When does the well (1 + r²)/(1 + r)⁶ first bind in the s wave? Pointwise and averaged bounds

Take H = −∇² − g v(r) (ħ = 1, mass ½) in the continuum in three dimensions, with v(r) = (1 + r²)/(1 + r)⁶. Bound states with ℓ = 0 appear at g = g₁, g₂, …. Write the radial function at zero energy as f/r, and bound g₁ by iterating from f₀ = 1. Compare the start 1 − 1/(1 + r)³, and the case of v multiplied by 1/(1 + r)².

Bounds are rounded outwards (lower ones down, upper ones up), and Temple's parameter ρ is rounded down. Errors and gaps come from the printed numbers.

Let h = Gf be the bounded solution of −h″ = v f with h(0) = 0. G has a positive kernel and eigenvalues 1/gⱼ, so g₁ lies between the extremes of f/Gf for any positive f (Collatz–Wielandt). Put fₙ₊₁ = Gfₙ and y = 1 + r.

v f₀ = 1/y⁴ − 2/y⁵ + 2/y⁶
f₁ = 1/10 − 1/(6y²) + 1/(6y³) − 1/(10y⁴)
f₀/f₁ has its minimum 1/(1/10) = 10 at r = ∞, and diverges at r = 0. Indeed f₀ − 10f₁ = z²(5 − 5z + 3z²)/3 ≥ 0, with z = 1/y.
v f₁ = 1/(10y⁴) − 1/(5y⁵) + 1/(30y⁶) + 1/(2y⁷) − 23/(30y⁸) + 8/(15y⁹) − 1/(5y¹⁰)
f₂ = 43/6300 − 1/(60y²) + 1/(60y³) − 1/(600y⁴) − 1/(60y⁵) + 23/(1260y⁶) − 1/(105y⁷) + 1/(360y⁸)
f₁/f₂ has its minimum (1/10)/(43/6300) = 630/43 ≈ 14.651 at r = ∞, and has its maximum, from the slopes, (7/30)/(13/1575) = 735/26 ≈ 28.269 at r = 0. Indeed f₁ − (630/43)f₂ = z²(1 − z)(40 − 39z² + 87z³ − 51z⁴ + 21z⁵)/516 ≥ 0, with z = 1/y.
v f₂ = 43/(6300y⁴) − 43/(3150y⁵) − 19/(6300y⁶) + 1/(20y⁷) − 41/(600y⁸) + 1/(50y⁹) + 76/(1575y¹⁰) − 5/(63y¹¹) + 7/(120y¹²) − 31/(1260y¹³) + 1/(180y¹⁴)
f₃ = 113/273000 − 43/(37800y²) + 43/(37800y³) + 19/(126000y⁴) − 1/(600y⁵) + 41/(25200y⁶) − 1/(2800y⁷) − 19/(28350y⁸) + 1/(1134y⁹) − 7/(13200y¹⁰) + 31/(166320y¹¹) − 1/(28080y¹²)
f₂/f₃ has its minimum (43/6300)/(113/273000) = 5590/339 ≈ 16.490 at r = ∞, and has its maximum, from the slopes, (13/1575)/(35339/81081000) = 669240/35339 ≈ 18.938 at r = 0. Then f₄ is found in the same way, but not written out.

G is symmetric, so aᵢ₊ⱼ = ∫₀^∞ v fᵢ fⱼ dr depends only on i + j, and each aₖ/aₖ₊₁ is a Rayleigh quotient above g₁.
a₀ = 1/3 − 1/2 + 2/5 = 7/30 ≈ 0.2333333
a₁ = 1/30 − 1/20 + 1/150 + 1/12 − 23/210 + 1/15 − 1/45 = 13/1575 ≈ 0.008253968, a₀/a₁ = 735/26 ≈ 28.26923
a₂ = 35339/81081000 ≈ 0.0004358481, a₁/a₂ = 669240/35339 ≈ 18.93772
a₃ = 131437/5360355000 ≈ 0.00002452020, a₂/a₃ = 21026705/1182933 ≈ 17.77506
a₄ ≈ 1.4001945×10⁻⁶, a₃/a₄ ≈ 17.51200

Temple's inequality needs a number ρ ≤ g₂. Here Tr G = ∫ r v dr = 1/10 = 0.1, so g₁ ≤ a₁/a₂ ≤ 18.94 gives g₂ ≥ 1/(1/10 − 1/18.94) ≥ 21.1. Likewise Tr G² = 23/6300 ≈ 0.0036508 gives g₂ ≥ 34. With ρ = 34, g₁ ≥ (ρaₖ₊₁ − aₖ)/(ρaₖ₊₂ − aₖ₊₁) if the numerator is positive, and k = 0 gives about 0.0473016/0.00656487. The row for fₙ gives the extremes of fₙ₋₁/fₙ, and then Temple's lower and Rayleigh's upper bound from the unrounded moments up to a₂ₙ, each pair with its relative gap.

iterate | least ratio | greatest | gap/g₁ | Temple | Rayleigh | gap/g₁
f₁ | 10.0 | none | open | 7.2 | 19.0 | 68%
f₂ | 14.6 | 28.3 | 79% | 17.23 | 17.512 | 1.6%
f₃ | 16.48 | 19.0 | 14% | 17.404 | 17.4245 | 0.12%
f₄ | 17.12 | 17.78 | 3.8% | 17.41604 | 17.41762 | 0.0091%

A validated node count gives 17.417023 < g₁ < 17.417024, and g₂ ≈ 61.14. Measured from the middle of that interval, the last step divided the least ratio's error by 3.2 and Rayleigh's by 13. Knowing g₂ ≥ 61.1 would raise Temple's bound at f₂ to 17.406, and cut its error from 1.1% to 0.063%.

Starting instead from f₀ = 1 − 1/(1 + r)³:
v f₀ = 1/y⁴ − 2/y⁵ + 2/y⁶ − 1/y⁷ + 2/y⁸ − 2/y⁹
f₁ = 11/140 − 1/(6y²) + 1/(6y³) − 1/(10y⁴) + 1/(30y⁵) − 1/(21y⁶) + 1/(28y⁷)
f₀/f₁ has its minimum 1/(11/140) = 140/11 ≈ 12.727 at r = ∞, and has its maximum, from the slopes, 3/(43/420) = 1260/43 ≈ 29.302 at r = 0. Indeed f₀ − (140/11)f₁ = z²(1 − z)(70 − 33z + 9z² − 5z³ + 15z⁴)/33 ≥ 0, with z = 1/y.
v f₁ = 11/(140y⁴) − 11/(70y⁵) − 1/(105y⁶) + 1/(2y⁷) − 23/(30y⁸) + 17/(30y⁹) − 11/(35y¹⁰) + 83/(420y¹¹) − 1/(6y¹²) + 1/(14y¹³)
f₂ = 817/166320 − 11/(840y²) + 11/(840y³) + 1/(2100y⁴) − 1/(60y⁵) + 23/(1260y⁶) − 17/(1680y⁷) + 11/(2520y⁸) − 83/(37800y⁹) + 1/(660y¹⁰) − 1/(1848y¹¹)
f₁/f₂ has its minimum (11/140)/(817/166320) = 13068/817 ≈ 15.995 at r = ∞, and has its maximum, from the slopes, (43/420)/(293/55440) = 5676/293 ≈ 19.372 at r = 0.
a₀ = 1/3 − 1/2 + 2/5 − 1/3 + 4/7 − 1/2 + 1/9 − 1/5 + 2/11 = 223/3465 ≈ 0.06435786
a₁ = 2719/764400 ≈ 0.003557038, a₀/a₁ = 1623440/89727 ≈ 18.09310
a₂ ≈ 0.000202055477, a₁/a₂ ≈ 17.60427
So a₁/a₂ gives g₁ ≤ 17.61, an error of 1.1% instead of 9.1%, and f₁/f₂ lies between 15.9 and 19.4, a gap of 20% instead of 79%.

For v multiplied by 1/(1 + r)², from f₀ = 1:
v f₀ = 1/y⁶ − 2/y⁷ + 2/y⁸
f₁ = 13/420 − 1/(20y⁴) + 1/(15y⁵) − 1/(21y⁶)
f₀/f₁ has its minimum 1/(13/420) = 420/13 ≈ 32.308 at r = ∞, and diverges at r = 0.
v f₁ = 13/(420y⁶) − 13/(210y⁷) + 13/(210y⁸) − 1/(20y¹⁰) + 1/(6y¹¹) − 59/(210y¹²) + 8/(35y¹³) − 2/(21y¹⁴)
f₂ = 103289/151351200 − 13/(8400y⁴) + 13/(6300y⁵) − 13/(8820y⁶) + 1/(1440y⁸) − 1/(540y⁹) + 59/(23100y¹⁰) − 2/(1155y¹¹) + 1/(1638y¹²)
f₁/f₂ has its minimum (13/420)/(103289/151351200) = 4684680/103289 ≈ 45.355 at r = ∞, and has its maximum, from the slopes, (16/105)/(3166/1576575) = 120120/1583 ≈ 75.881 at r = 0. Indeed f₁ − (4684680/103289)f₂ = z⁴(1 − z)(125139 − 41713z + 77467z² + 77467z³ − 117728z⁴ + 402792z⁵ − 315120z⁶ + 171600z⁷)/6197340 ≥ 0, with z = 1/y.
a₀ = 1/5 − 1/3 + 2/7 = 16/105 ≈ 0.1523810
a₁ = 13/2100 − 13/1260 + 13/1470 − 1/180 + 1/60 − 59/2310 + 2/105 − 2/273 = 3166/1576575 ≈ 0.002008151, a₀/a₁ = 120120/1583 ≈ 75.88124
a₂ ≈ 0.000037050354, a₁/a₂ = 257699736/4754557 ≈ 54.20058
a₃ ≈ 7.1398697×10⁻⁷, a₂/a₃ ≈ 51.89220
a₄ ≈ 1.3876444×10⁻⁸, a₃/a₄ ≈ 51.45317
Tr G = 13/420 ≈ 0.030952 and g₁ ≤ a₁/a₂ ≤ 54.21 allow ρ = 79.9. Temple's quotient at f₂ is about 0.0000199972/(3.94741×10⁻⁷), so the moments give 50.65 ≤ g₁ ≤ 51.46, while f₁/f₂ lies between 45.3 and 75.9. These gaps are 1.6% and 60% of the node count's g₁ ≈ 51.33.